Anticommutation bounds for Ising bonds with mixed axes in a field on a 6-site fragment of the triangular lattice

With Pauli matrices X, Y, Z on 6 sites, H is the sum of
XᵢXⱼ on i–j = 1–2, 2–3, 4–5, 5–6
ZᵢZⱼ on i–j = 1–5, 1–6, 2–6
−2Zᵢ on every site
Bound its lowest eigenvalue E₀.

Bounds, including those on the stars' eigenvalues, are rounded outwards (lower ones down, upper ones up). Percentages come from the printed bounds.

The 13 terms alone give E₀ ≥ −7×1 − 6×2 = −19. If strings P anticommute in pairs, (Σ cP)² = Σ c². Split H into such groups, and add up their minima:
  X₁X₂ − 2Z₁ ≥ −√5
  X₂X₃ − 2Z₃ ≥ −√5
  X₄X₅ − 2Z₄ ≥ −√5
  X₅X₆ − 2Z₆ ≥ −√5
  the 5 terms left, one by one, ≥ −7
So E₀ ≥ −4×√5 − 3×1 − 2×2 ≥ −15.945.

Halving some terms between two groups does better:
  0.5X₁X₂ + Z₁Z₅ ≥ −√1.25
  0.5X₁X₂ − 2Z₁ ≥ −√4.25
  0.5X₂X₃ − 2Z₂ ≥ −√4.25
  0.5X₂X₃ − 2Z₃ ≥ −√4.25
  0.5X₄X₅ − 2Z₄ ≥ −√4.25
  0.5X₄X₅ − 2Z₅ ≥ −√4.25
  0.5X₅X₆ + Z₂Z₆ ≥ −√1.25
  0.5X₅X₆ − 2Z₆ ≥ −√4.25
  Z₁Z₆ ≥ −1
So E₀ ≥ −2×√1.25 − 6×√4.25 − 1 ≥ −15.606.

Or split H into stars, each with the field on a site and half of each of its bonds. Their lowest eigenvalues are at least −3.042 for {1,6}, −2.693 for {2,5} and −2.062 for {3,4}, so E₀ ≥ −15.594.

From above, take a stabilizer state with Z₁ = Z₂ = Z₃ = Z₄ = Z₅ = +1 and Z₁Z₆ = −1. Then Z₂Z₆ = Z₁Z₆·Z₁·Z₂ = −1, Z₁Z₅ = Z₁·Z₅ = +1 (frustrated) and Z₆ = Z₁Z₆·Z₁ = −1 (frustrated). The other 4 terms average 0, as each anticommutes with one of these (X₁X₂ with Z₁, X₂X₃ with Z₂, X₄X₅ with Z₄, X₅X₆ with Z₅). So E₀ ≤ −5×2 − 2×1 + 1 + 2 = −9.

Diagonalization certifies −10.10867 ≤ E₀ ≤ −10.10866. Relative to that upper bound, the groups are 54% off, the stars 54% and the stabilizer state 11%. A moment bound minimizes ⟨H⟩ requiring only ⟨O†O⟩ ≥ 0, for O in the span of 1 and:
  the 18 single Paulis (18 moments after symmetry): E₀ ≥ −11.725, 16% off
  the 13 terms, knowing only which anticommute (Lovász): E₀ ≥ −15.525, 54% off
  the terms, with their true products (34 moments): E₀ ≥ −10.283, 1.7% off
  + all strings on a site or bond (94 moments): E₀ ≥ −10.10909, 0.0043% off
  + products of touching terms (112 moments): E₀ ≥ −10.10867, <0.001% off
  + products of any two terms (172 moments, 0.2 s): E₀ ≥ −10.10867, <0.001% off

Uncertified means of each type of term:
term | Lovász | last relaxation | a ground state
XX | −0.258 | −0.483 | −0.483
ZZ | −0.966 | 0.511 | 0.511
Z | 0.966 | 0.809 | 0.809